Carrying a lower bound's operators from one molecule to another: 6 electrons in 5 orbitals of ethenethiol with its C2–S bond stretched to 3.65 Å

Ethenethiol (C₂H₄S, SMILES C=CS, with its heavy atoms numbered from the left), with its C2–S bond stretched from 1.75 to 3.65 Å. Bond lengths in Å: C2–H6 1.08. We keep 6 electrons in 5 localized RHF/6-31G* orbitals, and freeze the other 26. Filled in the mean field: 1 = σ(C2–H6), 2 = σ(C2–S), 3 = p(S). Empty: 4 = σ*(C2–S), 5 = σ*(C2–H6).

Let a_p and b_p remove an up and a down electron from orbital p, and E_pq = a_p†a_q + b_p†b_q. Then H = Σ h_pq E_pq + ½ Σ (pq|rs) (E_pq E_rs − δ_qr E_ps) is defined by these rounded integrals, with h_pq = h_qp and (pq|rs) = (qp|rs) = (rs|pq). Any others are set to zero. That can drop small repulsion integrals, apart from their mean field, which we add to h. With that and the rounding, this H is only a model of the active space. Energies are in millihartree.
h11 = −2255, h22 = −1725, h33 = −1675, h44 = −1690, h55 = −1314, h12 = −6, h14 = −11, h15 = −115, h24 = −42, h25 = −20, h45 = −137
(11|11) = 704, (11|22) = 255, (11|33) = 134, (11|44) = 397, (11|55) = 641, (22|22) = 330, (22|33) = 312, (22|44) = 323, (22|55) = 244, (33|33) = 461, (33|44) = 236, (33|55) = 134, (44|44) = 429, (44|55) = 373, (55|55) = 644
(12|12) = 19, (14|14) = 35, (15|15) = 153, (23|23) = 16, (24|24) = 140, (25|25) = 17, (34|34) = 9, (45|45) = 25
(11|12) = −31, (11|14) = −22, (11|15) = 28, (11|24) = 148, (11|25) = 54, (11|45) = −30, (22|12) = 16, (22|14) = 13, (22|15) = 35, (22|24) = −19, (22|25) = −11, (22|45) = 11, (33|12) = 11, (33|14) = 5, (33|15) = 8, (33|24) = −112, (33|25) = −27, (33|45) = 22, (44|12) = 14, (44|14) = 10, (44|15) = 89, (44|24) = 96, (44|25) = 3, (44|45) = −13, (55|12) = −33, (55|14) = −17, (55|15) = −20, (55|24) = 134, (55|25) = 56, (55|45) = −31
(12|14) = 22, (12|15) = 26, (12|24) = 4, (12|45) = 14, (14|15) = 6, (14|24) = 7, (14|25) = 8, (14|45) = 23, (15|24) = 45, (15|25) = −16, (15|45) = −5, (23|34) = −12, (23|35) = −3, (24|25) = 23, (24|45) = −20, (25|45) = 6, (34|35) = 2

E₀ is the lowest energy of this finite-basis H for 6 electrons with total spin 0. ⟨H⟩ is linear in the moments γ_pq = ⟨E_pq⟩ and Γ(pq|rs) = ⟨E_pq E_rs⟩ − δ_qr γ_ps, the spin-free one- and two-electron reduced density matrices (RDMs). As H is real, we can take the state to be real, with γ_pq = γ_qp and Γ(pq|rs) = Γ(rs|pq) = Γ(qp|sr). Minimizing ⟨H⟩ over all values of the moments that meet a chosen set of necessary conditions is a semidefinite program, and gives a lower bound (the variational 2-RDM method, or bootstrap).

Our operators are the excitations E_pq, the triplet excitations M_pq = √6 b_p†a_q, the singlet pairs S_pq = b_q a_p + b_p a_q, the triplet pairs T_pq = √6 a_q a_p, the hole pairs S† and T†, and c_p = √2 a_p and c†. The square roots only clear fractions. Averaging a state over all directions of its spin leaves γ and Γ unchanged, so we always do so, for trial states too. Then γ and Γ determine the averages of our operators' products, through ⟨a_p†a_q⟩ = γ_pq/2, ⟨a_p†b_r†b_s a_q⟩ = [2Γ(pq|rs) + Γ(ps|rq)]/6 and ⟨a_p†a_r†a_s a_q⟩ = [Γ(pq|rs) − Γ(ps|rq)]/6, and the same with a and b exchanged.

The N-representability conditions that we impose are:
- Sum rules, two for the number of electrons and one for the total spin: Σ γ_pp = 6, Σ_r Γ(pq|rr) = 5γ_pq and Σ_r Γ(pr|rq) = −γ_pq.
- The square O†O has ⟨O†O⟩ ≥ 0 for every real combination O of the operators in a chosen basis, so that their moment matrix ⟨A†B⟩ is positive semidefinite. It has a block for each type of operator, and the constant 1 counts as type E. Complete blocks give the P (S, T), Q (S†, T†) and G (E, M) conditions.

For a cubic operator O, the three-body terms cancel in the anticommutator {O†, O} = O†O + OO†, which we take as its square. So ⟨{O†, O}⟩ ≥ 0 is one more condition on the same moments (Erdahl). Cubic operators in the basis get blocks of their own, with entries ⟨{A†, B}⟩. The blocks Ec and Ma hold the products E_pq c_r (spin 1/2) and M_pq a_r (spin 3/2), and if complete they give the T2 condition. Sc and Ta hold S_pq c_r (spin 1/2) and T_pq a_r (spin 3/2), and give T1. Not all are independent, as S_pq c_r + S_qr c_p + S_rp c_q = 0.

This H is small enough to diagonalize, so we do that first. To make a trial state, we take the main kets of the exact lowest state, and optimize and round their amplitudes. This trial state, which we don't normalize, gives an upper bound. In its kets, pq creates the singlet pair a_p†b_q† + a_q†b_p†, and pp creates a_p†b_p†.
ψ = 1000|11 22 33⟩ − 436|11 33 44⟩ + 155|11 24 33⟩ − 108|11 33 45⟩ − 84|22 33 55⟩ + 39|11 25 33⟩ + 38|33 44 55⟩ − 36|15 24 33⟩ + 31|12 33 44⟩ − 30|11 33 55⟩ + 22|15 33 44⟩ − 21|14 25 33⟩ − 17|15 22 33⟩ − 17|22 33 44⟩ − 15|24 33 55⟩ − 11|12 33 55⟩ − 10|14 22 33⟩ − 7|11 22 44⟩ − 7|22 33 45⟩ + 6|25 33 44⟩ + 3|14 33 55⟩
Its energy is U ≈ −7166.162, and its correlation energy, counted from its first ket, is 85. The orbitals hold 1.98, 1.62, 2.00, 0.36 and 0.04 electrons. By the gap we mean U minus the lower bound, and by a gain or loss a rise or fall of the lower bound. We also use E₀ to judge our progress and decide when to stop.

We start with every linear and quadratic operator in the basis. The bound is then −7167.608.

At each step we look for single operators or small groups that would rule out the current minimizer, and shortlist them, mainly by cheap estimates that use ψ. We try each candidate by solving again, and keep the one that raises the bound most per operator. Those that we show or work through are picked afterwards: the winner, and a sample that favours large gains and violations. Choices are made before rounding, and ties or very near ties are broken arbitrarily. Gains, losses and computed bounds follow from the rounded gaps, so a very small gain or loss shows as zero. Moments, matrix entries, weights and other diagnostics are each rounded from unrounded values, so they can disagree in the last digits, or show as zero when small. Numbers are computed in floating point unless they are called proved. Proved bounds are rounded outwards, and the windows between them come from the printed numbers, as do percentages. By the minimizer we mean the optimal moments, taken near their analytic centre if they aren't unique.

The dual solution is a certificate: it writes ⟨H⟩ as the bound plus nonnegative terms, such as weighted squares. A term's slack is its value in ψ, so the slacks add up to the gap and show where the bound, or ψ, falls short. In a tight certificate, an operator's square can therefore have a large weight only if the operator nearly annihilates ψ. A certificate's split into squares isn't unique, so squares that we quote in different places can come from different splits. If a square averages to −v at the minimizer, forcing it up to zero should raise the bound by about kv²/2, where k is its stiffness. A new operator often gains more than that, since it allows other squares too. One extra solve gives the stiffness of every square: 1/k = gᵀ(∇²Φ)⁻¹g, where g is the gradient of that average with respect to the independent moments, and Φ = −μ Σ log det is the interior-point solver's barrier, summed over the blocks and scalar inequalities, at the central path's point with μ = gap/200.

Step 1. The gap is 1.446. We try 19 candidates, and show 6.
Terms with most slack, taking at most one from each block: the square of E55 + 0.93 E11 − 0.31 E12 − 1.99 + … with weight 214 has 0.29; the square of M11 + 0.81 M15 + 0.61 M55 − 0.21 M25 + … with weight 37 has 0.25.
The off-diagonal moments that lower the minimizer's energy most, relative to ψ, are Γ(15|44) = −0.043 (−0.037 in ψ; coefficient 178 in ⟨H⟩, counting every term with this moment), Γ(14|14) = −0.054 (−0.028 in ψ; coefficient 35 in ⟨H⟩), Γ(15|24) = −0.080 (−0.071 in ψ; coefficient 90 in ⟨H⟩) and Γ(15|15) = −0.169 (−0.164 in ψ; coefficient 153 in ⟨H⟩).
add | lowest eigenvector of the enlarged matrix | eigenvalue −v | eigenvector's square in ψ | k | kv²/2 | gain
M11a4, M11a5, M21a4, M41a2 | 0.8 M11a5 + 0.5 M11a4 − 0.2 M21a4 + 0.06 M41a2 | −0.0053 | 0.0024 | 11000 | 0.15 | 0.182
M12a5, M21a2, M21a5, M22a4 | 0.7 M21a5 + 0.5 M21a2 − 0.5 M22a4 + 0.09 M12a5 | −0.0077 | 0.0030 | 5700 | 0.17 | 0.193
M12a5, M21a2, M21a5, M22a4, M52a5 | 0.6 M22a4 − 0.6 M21a5 − 0.5 M21a2 − 0.2 M52a5 + … | −0.0090 | 0.0032 | 6300 | 0.26 | 0.277
M21a2, M21a4 | 0.9 M21a2 + 0.3 M21a4 | −0.00041 | 0.0015 | 6500 | 0.001 | 0.001
S11c4, S12c5, S22c4, S22c5 | 0.8 S22c4 − 0.5 S12c5 + 0.2 S22c5 − 0.1 S11c4 | −0.0068 | 0.0062 | 2500 | 0.058 | 0.101
S11c4, S12c5, S22c4, S22c5, S25c1 | 0.8 S22c4 − 0.4 S12c5 + 0.4 S25c1 + 0.2 S22c5 + … | −0.0093 | 0.0062 | 2400 | 0.10 | 0.144
We keep M12a5, M21a2, M21a5, M22a4 and M52a5.

Step 2. The gap is 1.169. We try 30 candidates, and show 8.
(a) The minimizer has Γ(12|12) = 0.026 (0.018 in ψ; coefficient 19 in ⟨H⟩). For A = M21a5, B = M22a4, C = M21a4 and D = M12a5,
⟨{A†, A}⟩ = 3γ22 − 2Γ(11|22) + Γ(11|55) − Γ(12|21) − Γ(15|51) − 2Γ(22|55) − Γ(25|52) = 0.0575
⟨{A†, B}⟩ = Γ(12|54) − Γ(14|52) = −0.0176, ⟨{B†, B}⟩ = 3γ22 − 3Γ(22|22) − Γ(22|44) − 2Γ(24|42) = 0.017
⟨{A†, C}⟩ = Γ(11|45) − Γ(14|51) − 2Γ(22|45) − Γ(24|52) = 0.2267, ⟨{B†, C}⟩ = −3Γ(12|22) + Γ(12|44) − Γ(14|42) = −0.079, ⟨{C†, C}⟩ = 3γ22 − 2Γ(11|22) + Γ(11|44) − Γ(12|21) − Γ(14|41) − 2Γ(22|44) − Γ(24|42) = 0.972
⟨{A†, D}⟩ = −3Γ(12|12) = −0.077, ⟨{B†, D}⟩ = −2Γ(12|45) − Γ(15|42) = 0.071, ⟨{C†, D}⟩ = 0, ⟨{D†, D}⟩ = 3γ11 − 2Γ(11|22) − 2Γ(11|55) − Γ(12|21) − Γ(15|51) + Γ(22|55) − Γ(25|52) = 1.08
So O = A − 0.6B − 0.3C + 0.1D has ⟨{O†, O}⟩ = −0.0054, against 0.0041 in ψ.
Adding M21a4 would give the enlarged matrix the lowest eigenvalue −0.0058, whose eigenvector's square has stiffness 7300, which suggests a gain of 0.12. It gains 0.182.
(b) The minimizer has Γ(11|44) = 0.707 (0.712 in ψ). For A = S14c5 and B = S22c1,
⟨{A†, A}⟩ = 4 − 2γ11 − 2γ44 − 2γ55 + 2Γ(11|44) + Γ(11|55) + 2Γ(14|41) + Γ(44|55) = 0.01773
⟨{A†, B}⟩ = −2Γ(24|25) = 0.3381, ⟨{B†, B}⟩ = 8 − 4γ11 − 8γ22 + 4Γ(11|22) + 4Γ(22|22) = 6.28
So O = A − 0.05B has ⟨{O†, O}⟩ = −0.00038, against 0.0024 in ψ.
Adding S14c5 and S22c1 would give eigenvalue −0.00048 and stiffness 8900, so we expect 0.001. They gain 0.001.
Gains from other candidates: M11a2 → 0.036; M11a4, M21a4 and M24a5 → 0.220; M11a5 → 0.007; M42a4 → 0.003; M42a5 → 0.023; M44a5 → 0.012.
We keep M21a4, which takes two electrons from σ(C2–H6) and σ*(C2–S) and puts one into σ(C2–S). To see why M21a5 and M21a4 go together, note that M21a5|11 33 45⟩ = M21a4|11 33 44⟩. These kets have amplitudes −108 and −436 in ψ, so they cancel in M21a5 − 0.25 M21a4. Its square averages to 0.0066 in ψ, against 0.061 for M21a5 alone. The new certificate has M21a4 in the square of M21a5 − 0.81 M22a4 − 0.23 M21a4 + 0.17 M21a2 + …, with weight 47, and its cross terms with M21a4 supply −22 of the coefficient −60 of Γ(11|45) in ⟨H⟩.

In tables, O combines the new operators, and perhaps some already in the basis, so that its square has a negative average at the minimizer.

Steps 3 and 4, showing only what we keep:
step | gap | add | O | ⟨{O†, O}⟩ | in ψ | gain
3 | 0.987 | M11a2 | M11a2 + 0.6 M22a4 | −0.0043 | 0.0056 | 0.066
4 | 0.921 | M11a4, M24a5, M41a2 | M11a4 + 0.9 M52a5 − 0.4 M21a4 + 0.2 M12a5 + 0.16 M41a2 − 0.1 M24a5 | −0.0090 | 0.0058 | 0.250

With 10 operators added, the gap is 0.671. We stop here, because the gap is small enough. Complete blocks would leave 0.015. We try removing each cubic operator in turn, but drop none.

The sum-of-squares certificate for the conditions that we chose, rounded to rational numbers and verified in exact arithmetic, proves E₀ ≥ −7166.834. These are some of its main squares:
weight | operator | slack
38 | S22† + 0.72 S12† + 0.45 S44† + 0.34 S15† + … | 0.05
43 | M11a2 + 0.65 M22a4 − 0.54 M52a5 − 0.42 M21a5 + … | 0.02
26 | M11a4 + 0.96 M52a5 + 0.52 M21a2 + 0.31 M21a5 + … | 0.02
17 | M21a5 − 0.73 M22a4 − 0.29 M21a4 + 0.22 M52a5 + … | 0.04
Note that S22†|11 33 44⟩ = S44†|11 22 33⟩. These kets have amplitudes −436 and 1000 in ψ, so they cancel in S22† + 0.44 S44†. Its square averages to 0.080 in ψ, against 0.68 for S22† alone.
Since M21a5 takes an electron from the nearly empty σ*(C2–H6), and its adjoint puts an electron into the nearly full σ(C2–H6), both nearly annihilate ψ, and its square averages to only 0.061 there.

With the trial state, we have proved −7166.834 ≤ E₀ ≤ −7166.162, a window of 0.672, or 0.79% of ψ's correlation energy. Our earlier diagonalization gave E₀ ≈ −7166.177, so the lower bound is off by 0.657 and the upper by 0.015.

The next molecule: Dimethyl peroxide (C₂H₆O₂, SMILES COOC, with its heavy atoms numbered from the left), with its O2–O3–C4 angle set to 85°. Bond lengths in Å: O2–O3 1.42; O3–C4 1.40. We keep 6 electrons in 5 localized RHF/cc-pVDZ orbitals, and freeze the other 28. Filled in the mean field: 1 = σ(O3–C4), 2 = σ(O2–O3), 3 = p(O3). Empty: 4 = σ*(O2–O3), 5 = σ*(O3–C4). We choose molecules whose active orbitals, when localized, have the same pattern of σ and π bonds, if any. We number each one's orbitals to match the last as well as we can, by their integrals and mean-field density, and carry each operator over by those numbers. H now has these integrals:
h11 = −4093, h22 = −3733, h33 = −3685, h44 = −3002, h55 = −2607, h12 = −285, h13 = −2, h14 = 82, h15 = −615, h23 = −2, h24 = 593, h25 = −42, h34 = 8, h45 = 17
(11|11) = 846, (11|22) = 525, (11|33) = 659, (11|44) = 535, (11|55) = 688, (22|22) = 748, (22|33) = 564, (22|44) = 701, (22|55) = 446, (33|33) = 784, (33|44) = 582, (33|55) = 541, (44|44) = 711, (44|55) = 454, (55|55) = 651
(12|12) = 27, (13|13) = 59, (14|14) = 28, (15|15) = 174, (23|23) = 28, (24|24) = 223, (25|25) = 13, (34|34) = 27, (35|35) = 24, (45|45) = 16
(11|12) = 27, (11|14) = −18, (11|15) = 105, (11|24) = −148, (11|25) = 12, (11|34) = −2, (11|45) = −6, (22|12) = 37, (22|14) = −34, (22|15) = 106, (22|24) = 9, (22|25) = 19, (22|45) = −8, (33|12) = 16, (33|14) = −7, (33|15) = 172, (33|23) = 2, (33|24) = −179, (33|25) = 4, (33|34) = −3, (44|12) = 23, (44|14) = −23, (44|15) = 124, (44|23) = 2, (44|24) = −2, (44|25) = 12, (44|34) = −2, (44|45) = −2, (55|12) = 18, (55|14) = −11, (55|15) = 14, (55|24) = −109, (55|25) = 8, (55|34) = −2, (55|45) = −3
(12|14) = −25, (12|15) = 2, (12|24) = −6, (12|25) = 15, (12|45) = −18, (13|23) = 14, (13|34) = −11, (13|35) = 30, (14|24) = −5, (14|25) = −16, (14|45) = 19, (15|24) = −76, (23|34) = −25, (23|35) = 6, (24|34) = 2, (24|45) = 4, (25|45) = −13, (34|35) = −6

As before, we first diagonalize H and make a trial state:
ψ = 1000|11 22 33⟩ − 142|11 33 44⟩ − 82|22 33 55⟩ − 21|11 22 44⟩ − 21|12 33 44⟩ + 18|15 24 33⟩ − 15|12 33 45⟩ − 14|22 33 44⟩ + 14|33 44 55⟩ − 13|11 22 55⟩ − 9|15 22 33⟩ − 8|12 33 55⟩ + 5|11 22 45⟩ − 5|11 33 55⟩ − 4|11 33 45⟩ − 4|22 33 45⟩ + 3|15 33 44⟩ + 2|11 44 55⟩ + 2|22 44 55⟩ + 2|24 33 55⟩ + |11 24 55⟩
Its energy is U ≈ −13935.197, and its correlation energy, counted from its first ket, is 55. The orbitals hold 1.98, 1.96, 2.00, 0.05 and 0.02 electrons, each rounded separately.

With the same 10 cubic operators, the bound is −13936.311 and the gap is 1.114. This is what removing some of them would lose, for the last H and for this one:
operator | loss before | loss now
M11a2 | 0.184 | 0.218
M11a4 | 0.167 | 0.179
M12a5 | 0.581 | 0.385
M22a4 | 0.190 | 0.379
M24a5 | 0.166 | 0.028
M41a2 | 0.115 | 0.285
M52a5 | 0.285 | 0.215

Step 1. The gap is 1.114. We try 39 candidates, and show 9.
Slack in each block or other part of the certificate, leaving out any that rounds to zero: E 0.59, M 0.09, S 0.05, S† 0.17, T† 0.09, Ma 0.12.
Terms with most slack: the square of E24 + 0.35 E22 + 0.33 E44 − 0.33 + … with weight 342 has 0.28; the square of M11a4 − 0.89 M22a4 − 0.49 M12a5 − 0.35 M21a5 + … with weight 35 has 0.10; the square of S33† + 0.16 S22† + 0.16 S11† + 0.11 S12† + … with weight 140 has 0.10.
add | eigenvector | −v | in ψ | k | kv²/2 | gain
M31a3 | 0.8 M31a3 + 0.5 M21a2 + 0.2 M11a4 − 0.2 M11a2 + … | −0.00083 | 0.00066 | 69000 | 0.024 | 0.022
M32a3 | 0.9 M32a3 + 0.4 M22a4 + 0.2 M21a5 + 0.2 M21a2 + … | −0.0013 | 0.00012 | 79000 | 0.067 | 0.077
M41a5 | 0.8 M41a5 − 0.3 M11a4 + 0.3 M11a2 + 0.1 M52a5 + … | −0.0043 | 0.0015 | 12000 | 0.11 | 0.147
M42a4 | 0.7 M42a4 − 0.6 M22a4 + 0.3 M52a5 − 0.2 M21a5 + … | −0.00092 | 0.00015 | 84000 | 0.036 | 0.077
M42a5 | 0.9 M21a2 + 0.3 M42a5 − 0.2 M11a4 + 0.1 M11a2 + … | −0.0012 | 0.00059 | 60000 | 0.043 | 0.063
M51a2 | 0.8 M11a4 − 0.4 M22a4 − 0.3 M11a2 + 0.02 M51a2 + … | −0.0015 | 0.00031 | 150000 | 0.17 | 0.095
M51a5 | 0.7 M51a5 − 0.7 M21a2 − 0.2 M11a2 + 0.2 M11a4 + … | −0.00093 | 0.00043 | 16000 | 0.007 | 0.012
M54a5 | 0.9 M54a5 + 0.4 M21a5 + 0.3 M22a4 − 0.07 M11a2 + … | −0.0027 | 0.00034 | 15000 | 0.055 | 0.062
S11c5, S24c1, S33c5 | 0.9 S11c5 + 0.4 S24c1 − 0.2 S33c5 | −0.0032 | 0.0014 | 18000 | 0.092 | 0.091
We keep M41a5, which takes two electrons from σ(O3–C4) and σ*(O3–C4) and puts one into σ*(O2–O3). Note that (M41a5)†|12 33 44⟩ = (M24a5)†|11 22 33⟩. These kets have amplitudes −21 and 1000 in ψ, so they cancel in the adjoint of M41a5 + 0.021 M24a5. Its square averages to 0.0027 in ψ, against 0.0052 for M41a5 alone. The new certificate has M41a5 in the square of M11a2 + 0.76 M41a5 + 0.3 M21a2 + 0.022 M24a5 + …, with weight 60, and its cross terms with M41a5 supply −5.9 of the coefficient −10 of Γ(14|24) in ⟨H⟩.

Step 2. The gap is 0.967. We try 40 candidates, and show 11.
(a) For A = M21a5, B = M22a5 and C = M21a4,
⟨{A†, A}⟩ = 3γ22 − 2Γ(11|22) + Γ(11|55) − Γ(12|21) − Γ(15|51) − 2Γ(22|55) − Γ(25|52) = 0.0011
⟨{A†, B}⟩ = −3Γ(12|22) + Γ(12|55) − Γ(15|52) = −0.0019, ⟨{B†, B}⟩ = 3γ22 − 3Γ(22|22) − Γ(22|55) − 2Γ(25|52) = 0.0173
⟨{A†, C}⟩ = Γ(11|45) − Γ(14|51) − 2Γ(22|45) − Γ(24|52) = 0.0025, ⟨{B†, C}⟩ = Γ(12|45) − Γ(15|42) = 0.0487, ⟨{C†, C}⟩ = 3γ22 − 2Γ(11|22) + Γ(11|44) − Γ(12|21) − Γ(14|41) − 2Γ(22|44) − Γ(24|42) = 0.157
So O = A + 0.8B − 0.3C has ⟨{O†, O}⟩ = −0.0016, against 0.0016 in ψ.
Adding M22a5 would give eigenvalue −0.0030 and stiffness 16000, so we expect 0.072. It gains 0.095.
(b) The minimizer has Γ(44|44) = 0.0444 (0.0424 in ψ) and Γ(44|55) = 0.008 (0.004 in ψ). For A = M44a5 and B = M21a4,
⟨{A†, A}⟩ = 3γ44 − 3Γ(44|44) − Γ(44|55) − 2Γ(45|54) = 0.0019
⟨{A†, B}⟩ = Γ(12|45) + 2Γ(15|42) = −0.0226, ⟨{B†, B}⟩ = 3γ22 − 2Γ(11|22) + Γ(11|44) − Γ(12|21) − Γ(14|41) − 2Γ(22|44) − Γ(24|42) = 0.16
So O = A + 0.14B has ⟨{O†, O}⟩ = −0.0013, against 0.00032 in ψ.
Adding M44a5 would give eigenvalue −0.0024 and stiffness 24000, so we expect 0.069. It gains 0.080.
(c) The minimizer has Γ(44|44) = 0.0444 (0.0424 in ψ) and Γ(12|45) = 0.025 (0.021 in ψ; coefficient −36 in ⟨H⟩). For A = M41a4, B = M42a5 and C = M24a5,
⟨{A†, A}⟩ = 3γ44 − Γ(11|44) − 2Γ(14|41) − 3Γ(44|44) = 0.0137
⟨{A†, B}⟩ = Γ(12|45) − Γ(15|42) = 0.0487, ⟨{B†, B}⟩ = 3γ44 − 2Γ(22|44) + Γ(22|55) − Γ(24|42) − Γ(25|52) − 2Γ(44|55) − Γ(45|54) = 0.159
⟨{A†, C}⟩ = Γ(14|25) + 2Γ(15|24) = 0.215, ⟨{B†, C}⟩ = −3Γ(24|24) = 0.84, ⟨{C†, C}⟩ = 3γ22 − 2Γ(22|44) − 2Γ(22|55) − Γ(24|42) − Γ(25|52) + Γ(44|55) − Γ(45|54) = 5.81
So O = A − 0.45B + 0.03C has ⟨{O†, O}⟩ = −0.0025, against 0.00074 in ψ.
Adding M41a4 and M42a5 would give eigenvalue −0.0038 and stiffness 15000, so we expect 0.11. They gain 0.230, and separately they gain 0.006 and 0.057.
Gains from other candidates: M12a4 → 0.049; M14a5 → 0.012; M22a5, M44a5 and M52a4 → 0.318; M31a3 → 0.023; M33a4 → 0.014; M41a4, M42a5 and M52a4 → 0.291; M42a5 → 0.057; M51a2 → 0.083.
We keep M41a4 and M42a5.

With 3 operators added, the gap is 0.737. We stop here, because the gap is small enough. Complete blocks would leave 0.049. We try removing each cubic operator in turn, but drop none.

The sum-of-squares certificate for the conditions that we chose, rounded to rational numbers and verified in exact arithmetic, proves E₀ ≥ −13935.935. These are some of its main squares:
weight | operator | slack
455 | E15 − 0.43 E24 − 0.23 E55 + 0.57 + … | 0.13
103 | M11a2 − 0.42 M52a5 − 0.37 M22a4 + 0.33 M41a5 + … | 0.02
66 | M21a2 − 0.9 M41a4 + 0.59 M42a5 − 0.11 M52a5 + … | 0.05
53 | M22a4 + 0.89 M21a5 − 0.44 M11a4 + 0.43 M41a5 + … | 0.07
Since M21a5 takes an electron from the nearly empty σ*(O3–C4), and its adjoint puts an electron into the nearly full σ(O3–C4), both nearly annihilate ψ, and its square averages to only 0.0015 there.

With the trial state, we have proved −13935.935 ≤ E₀ ≤ −13935.197, a window of 0.738, or 1.3% of ψ's correlation energy. Our earlier diagonalization gave E₀ ≈ −13935.239, so the lower bound is off by 0.696 and the upper by 0.042.

The next molecule: The methyl anion (CH₃⁻, SMILES [CH3-]), with its C–H4 bond stretched from 1.15 to 1.30 Å. Bond lengths in Å: C–H3 1.15. We keep 6 electrons in 5 localized RHF/def2-SVP orbitals, and freeze the other 4. Filled in the mean field: 1 = σ(C–H3), 2 = σ(C–H4), 3 = sp(C). Empty: 4 = σ*(C–H4), 5 = σ*(C–H3). H now has these integrals:
h11 = −2457, h22 = −2274, h33 = −2160, h44 = −1853, h55 = −1775, h12 = −132, h13 = −137, h14 = −48, h15 = −297, h23 = −131, h24 = −320, h25 = −45, h34 = −29, h35 = −35, h45 = −16
(11|11) = 652, (11|22) = 356, (11|33) = 398, (11|44) = 403, (11|55) = 603, (22|22) = 590, (22|33) = 376, (22|44) = 558, (22|55) = 378, (33|33) = 579, (33|44) = 440, (33|55) = 440, (44|44) = 589, (44|55) = 438, (55|55) = 613
(12|12) = 13, (13|13) = 22, (14|14) = 20, (15|15) = 148, (23|23) = 21, (24|24) = 146, (25|25) = 15, (34|34) = 36, (35|35) = 34, (45|45) = 24
(11|12) = 15, (11|13) = 18, (11|14) = 9, (11|15) = −12, (11|24) = 88, (11|25) = 27, (11|34) = −18, (11|35) = 41, (11|45) = 10, (22|12) = 22, (22|14) = 28, (22|15) = 72, (22|23) = 23, (22|24) = −25, (22|25) = 10, (22|34) = 39, (22|35) = −15, (22|45) = 13, (33|13) = 26, (33|14) = −9, (33|15) = 98, (33|23) = 23, (33|24) = 103, (33|25) = −9, (33|45) = −24, (44|12) = 17, (44|14) = 21, (44|15) = 100, (44|23) = 19, (44|24) = 24, (44|34) = 27, (44|35) = −9, (55|12) = 11, (55|13) = 14, (55|15) = 15, (55|24) = 105, (55|25) = 20, (55|34) = −10, (55|35) = 27
(12|14) = 14, (12|15) = 9, (12|25) = 11, (12|45) = 13, (13|15) = 16, (13|35) = 19, (14|25) = 12, (14|34) = 9, (14|45) = 19, (15|24) = 40, (15|35) = −8, (23|24) = 13, (23|34) = 22, (23|35) = −8, (25|45) = 17, (34|35) = −12

As before, we first diagonalize H and make a trial state:
ψ = 1000|11 22 33⟩ − 116|11 33 44⟩ − 94|22 33 55⟩ − 29|11 22 44⟩ − 24|11 22 55⟩ + 13|12 33 45⟩ − 13|13 22 55⟩ + 12|11 22 45⟩ + 12|33 44 55⟩ − 10|11 23 44⟩ − 10|15 24 33⟩ − 9|22 33 44⟩ + 7|11 24 33⟩ − 6|11 33 55⟩ − 6|12 33 44⟩ − 4|12 33 55⟩ + 4|13 22 44⟩ + 3|11 44 55⟩ + 3|15 33 44⟩ + 3|22 44 55⟩ + 2|13 44 55⟩ + 2|15 22 33⟩ − |11 23 55⟩ + |23 44 55⟩
Its energy is U ≈ −7589.354, and its correlation energy, counted from its first ket, is 36. The orbitals hold 1.98, 1.97, 2.00, 0.03 and 0.02 electrons.

With the same 13 cubic operators, the bound is −7590.376 and the gap is 1.022. This is what removing some of them would lose, for the last H and for this one:
operator | loss before | loss now
M11a2 | 0.236 | 0.088
M21a2 | 0.237 | 0.081
M21a5 | 0.213 | 0.238
M24a5 | 0.128 | 0.002
M41a2 | 0.234 | 0.059
M41a4 | 0.173 | 0.049
M41a5 | 0.071 | 0.050
M42a5 | 0.224 | 0.045
M52a5 | 0.222 | 0.025

Step 1. The gap is 1.022. We try 44 candidates, and show 8.
Slack by part: E 0.37, M 0.12, S 0.03, S† 0.17, T† 0.14, Ma 0.19.
Terms with most slack: the square of E15 − 0.73 E11 − 0.7 E55 − 0.67 E24 + … with weight 56 has 0.17; the square of M22a4 − 0.64 M21a5 − 0.34 M11a4 − 0.27 M12a5 + … with weight 71 has 0.09.
(a) For A = M22a4, B = M33a4, C = M11a4 and D = M21a5,
⟨{A†, A}⟩ = 3γ22 − 3Γ(22|22) − Γ(22|44) − 2Γ(24|42) = 0.0039
⟨{A†, B}⟩ = −Γ(22|33) − 2Γ(23|32) = −0.00131, ⟨{B†, B}⟩ = 3γ33 − 3Γ(33|33) − Γ(33|44) − 2Γ(34|43) = 0.0020
⟨{A†, C}⟩ = −Γ(11|22) − 2Γ(12|21) = −0.00476, ⟨{B†, C}⟩ = −Γ(11|33) − 2Γ(13|31) = −0.0014, ⟨{C†, C}⟩ = 3γ11 − 3Γ(11|11) − Γ(11|44) − 2Γ(14|41) = 0.0088
⟨{A†, D}⟩ = Γ(12|54) − Γ(14|52) = −0.0003, ⟨{B†, D}⟩ = 0, ⟨{C†, D}⟩ = −2Γ(12|54) − Γ(14|52) = 0.0020, ⟨{D†, D}⟩ = 3γ22 − 2Γ(11|22) + Γ(11|55) − Γ(12|21) − Γ(15|51) − 2Γ(22|55) − Γ(25|52) = 0.0012
So O = A + 0.9B + 0.8C − 0.7D has ⟨{O†, O}⟩ = −0.0021, against 0.00018 in ψ.
Adding M33a4 would give eigenvalue −0.00081 and stiffness 180000, so we expect 0.059. It gains 0.082.
(b) The minimizer has Γ(44|55) = 0.008 (0.003 in ψ) and Γ(55|55) = 0.0210 (0.0195 in ψ). For A = M54a5 and B = M21a5,
⟨{A†, A}⟩ = 3γ55 − Γ(44|55) − 2Γ(45|54) − 3Γ(55|55) = −0.0002
⟨{A†, B}⟩ = −Γ(12|54) − 2Γ(14|52) = 0.0017, ⟨{B†, B}⟩ = 3γ22 − 2Γ(11|22) + Γ(11|55) − Γ(12|21) − Γ(15|51) − 2Γ(22|55) − Γ(25|52) = 0.0012
So O = A − 0.7B has ⟨{O†, O}⟩ = −0.0020, against 0.00044 in ψ.
Adding M54a5 would give eigenvalue −0.0021 and stiffness 29000, so we expect 0.064. It gains 0.082.
(c) The minimizer has γ55 = 0.0227 (0.0213 in ψ) and Γ(13|13) = 0.0063 (0.0050 in ψ; coefficient 22 in ⟨H⟩). For A = S11c5 and B = S33c5,
⟨{A†, A}⟩ = 8 − 8γ11 − 4γ55 + 4Γ(11|11) + 4Γ(11|55) = 0.0058
⟨{A†, B}⟩ = 4Γ(13|13) = 0.0252, ⟨{B†, B}⟩ = 8 − 8γ33 − 4γ55 + 4Γ(33|33) + 4Γ(33|55) = 0.080
So O = A − 0.3B has ⟨{O†, O}⟩ = −0.0021, against 0.0023 in ψ.
Adding S11c5 and S33c5 would give eigenvalue −0.0019 and stiffness 9600, so we expect 0.017. They gain 0.020, though neither helps alone.
Gains from other candidates: M13a5 → 0.006; M22a3 → 0.012; M31a2 → 0.037; M44a5 → 0.056; M44a5, M51a5 and M52a4 → 0.128.
We keep M33a4, which takes two electrons from sp(C) and σ*(C–H4) and puts one into sp(C). The new certificate has M33a4 in the square of M11a4 + 0.91 M33a4 + 0.77 M22a4 + 0.32 M21a2 + …, with weight 74.

Step 2. The gap is 0.940. We try 42 candidates, and show 9.
add | eigenvector | −v | in ψ | k | kv²/2 | gain
M14a5 | 0.6 M11a4 + 0.6 M21a2 + 0.4 M33a4 − 0.008 M14a5 + … | −0.00019 | 0.00072 | 360000 | 0.006 | 0.017
M21a3, M31a2 | 0.7 M11a2 + 0.5 M31a2 + 0.3 M21a5 − 0.3 M41a5 + … | −0.0032 | 0.0017 | 11000 | 0.056 | 0.101
M31a2 | 0.7 M21a2 + 0.6 M11a2 + 0.3 M31a2 − 0.1 M41a5 + … | −0.0013 | 0.00088 | 28000 | 0.024 | 0.046
M32a4 | 0.6 M22a4 + 0.4 M32a4 − 0.3 M11a4 − 0.3 M21a5 + … | −0.00093 | 0.00080 | 26000 | 0.011 | 0.027
M44a5 | 0.7 M44a5 + 0.5 M41a4 − 0.3 M22a4 + 0.2 M41a5 + … | −0.0022 | 0.00048 | 19000 | 0.046 | 0.066
M51a2 | 0.5 M11a2 + 0.5 M21a2 − 0.5 M11a4 + 0.006 M51a2 + … | −0.000095 | 0.00091 | 380000 | 0.002 | 0.004
M52a3 | 0.7 M11a4 − 0.4 M22a4 + 0.4 M21a5 + 0.004 M52a3 + … | −0.00012 | 0.00080 | 970000 | 0.007 | 0.010
M53a4 | 0.8 M11a4 + 0.6 M33a4 + 0.2 M12a5 − 0.04 M53a4 + … | −0.00011 | 0.00055 | 420000 | 0.003 | 0.006
S11c5, S33c5 | S11c5 − 0.3 S33c5 | −0.00052 | 0.0022 | 11000 | 0.001 | 0.002
We keep M44a5, which takes two electrons from σ*(C–H4) and σ*(C–H3) and puts one into σ*(C–H4).

Steps 3 and 4, showing only what we keep:
step | gap | add | O | ⟨{O†, O}⟩ | in ψ | gain
3 | 0.874 | M31a4 | M11a4 + 0.3 M21a5 + 0.25 M12a5 − 0.16 M31a4 | −0.00051 | 0.00055 | 0.056
4 | 0.818 | M22a5 | M22a5 + 0.7 M21a2 + 0.25 M21a4 | −0.00086 | 0.0015 | 0.045

With 4 operators added, the gap is 0.773. We stop here, because the gap is small enough. Complete blocks would leave 0.040. We try removing each cubic operator in turn, but drop none.

The sum-of-squares certificate for the conditions that we chose, rounded to rational numbers and verified in exact arithmetic, proves E₀ ≥ −7590.127. These are some of its main squares:
weight | operator | slack
189 | S22† + 0.24 S12† − 0.14 S24† + 0.12 S44† + … | 0.01
113 | M11a4 + 0.53 M33a4 − 0.38 M22a5 + 0.28 M22a4 + … | 0.03
97 | M22a4 − 0.64 M21a5 + 0.51 M33a4 − 0.31 M44a5 + … | 0.04
34 | M21a2 − 0.77 M44a5 + 0.6 M22a5 − 0.58 M41a4 + … | 0.07
Note that S22†|11 33 44⟩ = S44†|11 22 33⟩. These kets have amplitudes −116 and 1000 in ψ, so they cancel in S22† + 0.12 S44†. Its square averages to 0.00029 in ψ, against 0.053 for S22† alone.

With the trial state, we have proved −7590.127 ≤ E₀ ≤ −7589.354, a window of 0.773, or 2.1% of ψ's correlation energy. Our earlier diagonalization gave E₀ ≈ −7589.387, so the lower bound is off by 0.740 and the upper by 0.033.

Here is a summary, with the gap that each H has if we give it the final basis, or complete blocks:
molecule | gap at first | added | dropped | kept | gap then | with the final basis | with complete blocks
1 | 1.446 | 10 | 0 | 10 | 0.671 | 0.496 | 0.015
2 | 1.114 | 3 | 0 | 13 | 0.737 | 0.567 | 0.049
3 | 1.022 | 4 | 0 | 17 | 0.773 | 0.773 | 0.040